Four electrons in a box with two barriers, in one dimension

Four electrons (ħ = m = 1) move in the continuum between hard walls at x = ±3, in the potential v(x) = 0.5χ[−1.5, −0.5] + 0.5χ[0.75, 1.25], where χ is 1 on its interval and 0 elsewhere. They have the softened Coulomb repulsion w(r) = 1/√(r² + 0.25). E is the lowest singlet, and E′ the lowest triplet.

Bounds, including those on w, one-electron levels and Onsager's cost, are rounded outwards (lower ones down, upper ones up). Gaps and the percentage recovered come from the printed numbers.

The lowest one-electron levels are:
orbital | free wavenumber | energy to first order in v | certified at least
1 | (1/6)π | 0.137 + 0.185 | 0.306
2 | (1/3)π | 0.548 + 0.179 | 0.717
3 | (1/2)π | 1.234 + 0.034 | 1.266
4 | (2/3)π | 2.193 + 0.159 | 2.364
Dropping w gives E ≥ 2 × 0.306 + 2 × 0.717 = 2.046, and w ≥ w(6) ≥ 0.166 for each of six pairs raises that to 3.042.

Onsager: w is positive definite, so the four electrons with countercharges 1, 0.9, 0.9 and 1 at −2, −0.75, 0.75 and 2 have energy ≥ 0, self-terms included. In place of their repulsion, v gains w(|x + 2|) + 0.9w(|x + 0.75|) + 0.9w(|x − 0.75|) + w(|x − 2|), at a cost of ½(4 + 1² + 0.9² + 0.9² + 1²)w(0) + 1.8w(1.25) + 0.81w(1.5) + 1.8w(2.75) + w(4) ≤ 10.362. The new levels give E ≥ 2 × 3.475 + 2 × 3.807 − 10.362 = 4.202, recovering 53% of w's effect (about 4.06).

A preliminary trial state gives E ≤ 6.12. Bazley's inequality w ≥ P[P(w + c)⁻¹P]⁻¹P − c holds for any projection P and shift c > 0. If P keeps the orbital products with energy under the cutoff 6.12 + 6c, all others stay at or above 6.12, and a finite matrix gives the bound. Projected singly, the pairs in the orbitals (1,1,2,2), even or odd under exchange, would trade means for harmonic means:
pair | number | ⟨w⟩ | 1/⟨1/(w + 0.02)⟩ − 0.02
(1,1) even | 1 | 0.995 | 0.731
(1,2) odd | 3 | 0.768 − 0.282 ≈ 0.486 | 0.414
(1,2) even | 1 | 0.768 + 0.282 ≈ 1.050 | 0.796
(2,2) even | 1 | 0.855 | 0.506
First order is about 2.046 + 0.995 + 3 × 0.486 + 1.050 + 0.855 ≈ 6.404. The cutoff 6.24 keeps 22 singlets and gives 6.013. The best trial state's main configurations in the first eight orbitals have these uncertified weights.
orbitals | energy | in that matrix's lowest state | in the best trial state
(1,1,2,2) | 2 × 0.306 + 2 × 0.717 = 2.046 | 0.8641 | 0.8594
(1,2,2,3) | 0.306 + 2 × 0.717 + 1.266 = 3.006 | 0.0771 | 0.0693
(1,1,2,4) | 2 × 0.306 + 0.717 + 2.364 = 3.693 | 0.0223 | 0.0225
(1,1,3,3) | 2 × 0.306 + 2 × 1.266 = 3.144 | 0.0189 | 0.0218
(1,2,3,4) | 0.306 + 0.717 + 1.266 + 2.364 = 4.653 | 0.0039 | 0.0051
(2,2,3,3) | 2 × 0.717 + 2 × 1.266 = 3.966 | 0.0036 | 0.0047
(1,1,2,3) | 2 × 0.306 + 0.717 + 1.266 = 2.595 | 0.0033 | 0.0029
all others | – | 0.0068 | 0.0143

Rayleigh–Ritz gives upper bounds, and gaps are relative to w's effect, 4.06.
c | cutoff | states | lower | upper | gap | time
0.02 | 6.24 | 22 | 6.01 | 6.15 | 3.4% | 50 ms
0.5 | 9.12 | 60 | 6.086 | 6.117 | 0.76% | 60 ms
1.5 | 15.12 | 199 | 6.1063 | 6.1115 | 0.13% | 0.12 s
3 | 24.12 | 573 | 6.10992 | 6.11074 | 0.020% | 0.34 s
5 | 36.12 | 1386 | 6.11047 | 6.11064 | 0.0042% | 2.1 s
At the fixed cutoff 24.12, c = 0.15 gives 6.10813, c = 1.5 gives 6.10948, c = 3 gives 6.10992 and c = 3.3 gives only the omitted states' 24.12 − 6 × 3.3 = 4.32. Altogether 6.11047 ≤ E ≤ 6.11064.

The same method encloses the other states.
state | bound without w | main orbitals and weight | lower | upper | minus E
lowest triplet | 2.595 | (1,1,2,3), 91% | 6.53292 | 6.53366 | [0.42228, 0.42319]
lowest quintet | 4.653 | (1,2,3,4), 98% | 8.018984 | 8.019035 | [1.908344, 1.908565]
The ratio of the quintet's excitation energy to the triplet's lies in [4.509, 4.520].

Other repulsions give:
w | E | E′ − E
0.1/√(r² + 0.25) | [2.47833, 2.47839] | [0.52943, 0.52954]
0.25/√(r² + 0.25) | [3.11241, 3.11260] | [0.50430, 0.50465]
0.5/√(r² + 0.25) | [4.13932, 4.13973] | [0.47130, 0.47209]
1.5/√(r² + 0.25) | [7.9994, 8.0005] | [0.3812, 0.3849]